Stability against breakup of charges (+2, −1, −1, −1) of masses (10, 10, 1, 1) in a plane

Four point charges move in a continuous plane, with H = Σ pᵢ²/2mᵢ + Σᵢ<ⱼ qᵢqⱼ/rᵢⱼ and ħ = 1. Particles 1 to 4 have charges +2, −1, −1, −1 and masses 10, 10, 1, 1. E is the bottom of the spectrum, at zero total momentum, with identical particles symmetric in space. Labels such as 12 name groups of particles. Is there a bound state, and by how much?

All bounds are rounded outwards (lower ones down, upper ones up), with T and the required −V rounded up. Percentages come from the printed numbers and, except the first trial function's, are rounded down.

By the HVZ theorem the continuum starts at the lowest breakup into two fragments. A trial energy proves binding only against lower bounds on those. A fragment with no attraction counts as 0, and a pair with attraction −g/r and ν = 1/mᵢ + 1/mⱼ has −2g²/ν. Triples are bounded below by a verified local energy (Barta) or by their pairs. Upper bounds come from Gaussians or from their own breakups. Rounded outwards:
12: g = 2, ν = 0.2, energy −40
13, 14: g = 2, ν = 1.1, energy [−7.273, −7.272]
123, 124: [−42.224, −42.005], at least 5.0% below its pair 12
134: [−10.819, −10.786], at least 48% below its pair 13

The breakups, up to symmetry, are:
fragments | their charges | energy
123 + 4 | 0, −1 | [−42.224, −42.005]
12 + 34 | +1, −2 | −40
134 + 2 | 0, −1 | [−10.819, −10.786]
13 + 24 | +1, −2 | [−7.273, −7.272]
234 + 1 | −3, +2 | 0
The lowest is 123 + 4.

A first trial function is exp(−Σ aᵢⱼrᵢⱼ²), with a₁₂ = 160, a₁₃ = a₁₄ = 0.55 and the rest zero. Its kinetic energy is Σaν ≈ (160 × 0.2 + 2 × 0.55 × 1.1) ≈ 33.2. Each ⟨1/r⟩ is √(2π/Ω), where Ω is the pair's resistance in a network of conductances aᵢⱼ: Ω₁₂ = 0.006250, Ω₁₃ = Ω₁₄ = 1.818, Ω₂₃ = Ω₂₄ = 1.824, Ω₃₄ = 3.636. The potential energy is −2 × 31.71 − 4 × 1.859 + 2 × 1.856 + 1.315 ≈ −65.8. The total, about −32.6, is 23% short of −42.224.

Sums of such Gaussians, symmetrized and with every aᵢⱼ locally optimized as a random search adds terms, under a growing cap on their widths, give in ball arithmetic the upper bounds U. Margins are relative, and rounded down.
Gaussians | U | margin below −42.224 | below −42.005 (no proof) | seconds
1 | −33.0 | −21.9% | −21.5% | 0.04
3 | −41.1 | −2.67% | −2.16% | 0.1
8 | −42.0 | −0.531% | −0.0120% | 0.4
20 | −42.197 | −0.0640% | 0.457% | 1.1
60 | −42.248 | 0.0568% | 0.578% | 2.5
200 | −42.253 | 0.0686% | 0.590% | 10

U first passes −42.224 with 60 Gaussians. The system is bound, by at least 0.0290. A separate splitting of H into triples gives E ≥ −42.68, so the binding energy is at most 0.675.

In the last trial state (⟨1/r⟩ is rounded so as to raise the energy, and ⟨r⟩ is uncertified):
pairs | qᵢqⱼ | ⟨1/r⟩ | ⟨r⟩ | ⟨r⟩ of the pair alone
12 | −2 | 39.880 | 0.0502 | 0.0500
13, 14 | −2 | 2.8522 | 0.865 | 0.275
23, 24 | +1 | 2.7416 | 0.866 | –
34 | +1 | 1.1801 | 1.40 | –
Its potential energy is thus V ≤ −84.505, and its kinetic energy is found to be T ≤ 200.13/m₁ + 199.16/m₂ + 1.1624/m₃ + 1.1624/m₄. For other masses the same state, best dilated, gives E ≤ −V²/(4T). That proves binding if it's below each breakup whose fragments don't have opposite charges, since a 1/r tail binds any that do. For a fragment of three or more, lighter particles keep the lower bound, and ones f times as heavy at worst multiply it by f. For example:
change | T | E ≤ | those breakups ≥ | verdict
m₁ × 0.995 | 42.355 | −42.15 | −42.23 (123 + 4) | undecided
m₁ × 1.005 | 42.155 | −42.35 | −42.44 (123 + 4) | undecided
m₂ × 0.995 | 42.354 | −42.15 | −42.23 (123 + 4) | undecided
m₂ × 1.005 | 42.155 | −42.35 | −42.44 (123 + 4) | undecided
m₃ × 0.995 | 42.260 | −42.24 | −42.23 (123 + 4) | bound
m₃ × 1.005 | 42.249 | −42.25 | −42.44 (123 + 4) | undecided
m₃ and m₄ × 0.995 | 42.266 | −42.23 | −42.23 (123 + 4) | undecided
m₃ and m₄ × 1.005 | 42.243 | −42.26 | −42.44 (123 + 4) | undecided
At the original masses it's enough that −V ≥ 84.478 > √(4 × 42.254 × 42.224). The repulsions add up to at most 6.664 and can only raise thresholds, so they could all be 0.40% stronger.